Lowest energy at 8 flux quanta per cell in an oblique lattice with plane group p1

A spinless charge in the infinite plane has H = (−i∇ − A)² + V, with

V = −0.1 C₁ − 0.05 C₂ − 0.05 C₃
C₁ = cos x
C₂ = cos y
C₃ = sin(x + y)

The coordinates are the phases bᵢ·r of the cell's reciprocal basis, so ∇² = ∂x² + 0.5∂x∂y + 2∂y², with energies in units of ħ²b₁²/2m. Reciprocal vectors G = (h, j) have integer entries, and |G|² = h² + 0.5hj + 2j². Lengths are in units of 1/b₁. The field B = curl A is uniform, and B times the cell's area is 2π × 8. Bound the bottom E₀ of the spectrum.

Bounds are rounded outwards (lower ones down, upper ones up) unless marked ≈, and the factors exp(−X/2) and √(1 − exp(−X)) below are rounded up. Percentages come from the printed numbers.

The cell's area is 4π²/√1.9375, so B ≈ 1.7722744, and without V the Landau levels are (2n + 1)B. Term by term V ≥ −(0.1×1 + 0.05×1 + 0.05×1) = −0.2, and subdividing the cell proves V ≥ v = −0.177. Hence E₀ ≥ B + v ≥ 1.595. By the diamagnetic inequality, E₀ is also at least its value with no field, which plane waves put above −0.006. To mix the two, let K = (−i∇ − A)² ≥ B and write H = 0.9K + (0.1K + V). The bracket is at least the bottom of −0.1∇² + V, which plane waves put above −0.049. So E₀ ≥ 0.9B − 0.049 ≥ 1.546, which gains nothing.

Let P project on the lowest Landau level. It turns a wave exp(iG·r) into exp(−X/2) times a unitary, with X = |G|²/2B. These are the waves of V and V²:

wave | G² | sum of coefficients' sizes ≤ | X | exp(−X/2) ≤
C₁ | 1 | 1 | 0.282 | 0.869
C₂ | 2 | 1 | 0.564 | 0.755
C₃ | 3.5 | 1 | 0.987 | 0.611
C₄ = sin x | 1 | 1 | 0.282 | 0.869
C₅ = sin y | 2 | 1 | 0.564 | 0.755
C₆ = cos(x − y) | 2.5 | 1 | 0.705 | 0.703
C₇ = cos(x + y) | 3.5 | 1 | 0.987 | 0.611
C₈ = cos 2x | 4 | 1 | 1.13 | 0.569
C₉ = sin(2x + y) | 7 | 1 | 1.975 | 0.373
C₁₀ = cos 2y | 8 | 1 | 2.26 | 0.324
C₁₁ = sin(x + 2y) | 10 | 1 | 2.8212 | 0.244
C₁₂ = cos(2x + 2y) | 14 | 1 | 3.95 | 0.139

So ‖PVP‖ ≤ 0.1×0.869 + 0.05×0.755 + 0.05×0.611 = 0.1552. Each wave leaks out of the level with amplitude √(1 − exp(−X)), so the squared coupling to higher levels is at most (0.1×0.496 + 0.05×0.657 + 0.05×0.793)² ≤ 0.0150. It's also at most ‖PV²P‖, and
V² = 0.0075 + 0.0025 C₄ + 0.005 C₅ + 0.005 C₆ + 0.005 C₇ + 0.005 C₈ + 0.005 C₉ + 0.00125 C₁₀ + 0.0025 C₁₁ − 0.00125 C₁₂
makes that at most 0.0075 + 0.0025×0.869 + 0.005×0.755 + 0.005×0.703 + 0.005×0.611 + 0.005×0.569 + 0.005×0.373 + 0.00125×0.324 + 0.0025×0.244 + 0.00125×0.139 ≤ 0.0260. The two blocks of H are at least B − 0.1552 ≥ 1.6170 and 3B + v ≥ 5.1398. The 2×2 matrix with that diagonal and squared coupling 0.015 gives E₀ ≥ 1.612, the best so far. From above, the level's Gaussian state damps each wave by exp(−X). Centred at (0, 1/6)π, where C₁ ≈ 1.00, C₂ ≈ 0.87 and C₃ ≈ 0.50, it gives E₀ ≤ 1.663.

The unitaries for (1, 0) and (0, 1) commute up to exp(±2πi × 1/8), so they reduce to 8×8 clock and shift matrices, times phases exp(iθ₁) and exp(iθ₂). Now let P keep N levels. At each θ, Ritz's method gives an upper bound. Any E < (2N + 1)B + v is a lower one if no eigenvalue falls below it on subtracting [PV²P − (PVP)²]/[(2N + 1)B + v − E] (Schur). The best state's energy is stationary in θ, so a grid of half-spacing δ misses it by at most ½Σ|V(G)|(|h| + |j|)²δ² ≈ 0.175δ², an allowance that the lower bounds include.

N | (2N + 1)B + v | E₀ ≥ | E₀ ≤ | width/(B − E₀) | allowance for θ | time
1 | 5.14 | 1.65809 | 1.65884 | 0.66% | 9.3×10⁻⁶ | 1.4 s
2 | 8.68 | 1.658190 | 1.658277 | 0.076% | 9.3×10⁻⁶ | 1.7 s
4 | 15.77 | 1.658199 | 1.658210 | 0.0096% | 9.3×10⁻⁶ | 2.7 s

So 1.658199 ≤ E₀ ≤ 1.658210, and the lattice lowers the energy by between 0.114064 and 0.114076. The lowest level's upper bound alone finds 99% of the proved 0.114064. At other fields:

flux quanta | B | E₀ | B − E₀
0 | 0 | [−0.006, −0.005] | [0.005, 0.006]
4 | 0.8861 | [0.801, 0.802] | [0.084, 0.086]
8 | 1.7722744 | [1.658199, 1.658210] | [0.114064, 0.114076]
16 | 3.5445 | [3.404, 3.405] | [0.139, 0.141]